Ground-state phase diagram of the hard-core lattice gas on the rectangular lattice

The infinite rectangular lattice consists of the integer points (x, y), with metric R² = x² + 2y². Each site has an occupation n = 0 or 1, and H = Σ V nᵢnⱼ − Σ μ nᵢ, counting each pair once, with couplings labelled by symmetry class. No two particles may form a pair of class 1 or 2.

class | R² | example | pairs per site
1 | 1 | (0,0) to (1,0) | 1
2 | 2 | (0,0) to (0,1) | 1
3 | 3 | (0,0) to (1,1) | 2
4 | 4 | (0,0) to (2,0) | 1

Bound the ground-state energy per site, E₀, for all real V₃, V₄ and μ.

With spatial averages θ = ⟨n⟩ and P = ⟨nᵢnⱼ⟩, the energy per site is E = −μθ + 2V₃P₃ + V₄P₄. An inequality that holds in every state of a small cluster can be averaged over all the cluster's symmetry images. That makes it a linear constraint on these moments in any configuration, periodic or not. Below, a, b, c, … are the values on a cluster's sites, in order, and brackets give the classes of their pairs.

On the pair a (0,0), b (2,0) [in class 4], L₁ = ⟨b(1−a)⟩ = θ − P₄ ≥ 0.
On the triangle a (0,0), b (2,0), c (1,1) [ac, bc in class 3; ab in 4], the integer N = a+b−c has ⟨N⟩ = θ and ⟨N²⟩ = 3θ − 4P₃ + 2P₄, so N(N−1) ≥ 0 gives L₂ = θ − 2P₃ + P₄ ≥ 0.
On the rectangle a (0,0), b (1,0), c (0,1), d (1,1) [ab, ac, bd, cd excluded; ad, bc in 3], N = a+b+c+d has ⟨N⟩ = 4θ and ⟨N²⟩ = 4θ + 4P₃, so (N−1)(N−2) ≥ 0 gives L₃ = 1 − 4θ + 2P₃ ≥ 0.

These, with the obvious P₃ ≥ 0 and P₄ ≥ 0, enclose a polytope with 5 vertices. As E is linear, its least value at a vertex bounds E₀ from below.

vertex | k with Lₖ = 0 | θ | P₃ | P₄ | E
I | 1, 2 | 0 | 0 | 0 | 0
II | 1, 2, 3 | 1/2 | 1/2 | 1/2 | (2V₃ + V₄ − μ)/2
III | 2, 3 | 1/3 | 1/6 | 0 | (V₃ − μ)/3
IV | 1, 3 | 1/4 | 0 | 1/4 | (V₄ − μ)/4
V | 3 | 1/4 | 0 | 0 | −μ/4

Periodic structures realize these:
I: the empty lattice.
II: particles only where x + y ≡ 0 mod 2 (2-site cell).
III: particles only where x − y ≡ 0 mod 3 (3-site cell).
IV: particles only where 2x + y ≡ 0 mod 4 (4-site cell).
V: particles only where x + 2y ≡ 0 mod 4 (4-site cell).

As all 5 are realized, the bound is always exact. A realized vertex is a ground state wherever no adjacent vertex (in brackets) is lower:
I: 2V₃ + V₄ ≥ μ (II), V₃ ≥ μ (III), V₄ ≥ μ (IV), μ ≤ 0 (V).
II: μ ≥ 2V₃ + V₄ (I), μ ≥ 4V₃ + 3V₄ (III), μ ≥ 4V₃ + V₄ (IV).
III: μ ≥ V₃ (I), 4V₃ + 3V₄ ≥ μ (II), μ ≥ 4V₃ (V).
IV: μ ≥ V₄ (I), 4V₃ + V₄ ≥ μ (II), V₄ ≤ 0 (V).
V: μ ≥ 0 (I), 4V₃ ≥ μ (III), V₄ ≥ 0 (IV).

The last table starts from the box in which each moment has its own range, and admits the Lₖ by cluster size. It counts the region's vertices and those that a structure realizes. The searches whose results were kept took under 0.01 s, with candidate clusters and inequalities already listed.

inequalities | vertices | realized | relative volume
none | 8 | 1 | 115
up to 2 sites | 6 | 1 | 57.6
up to 3 sites | 5 | 1 | 28.8
up to 4 sites | 5 | 5 | 1.00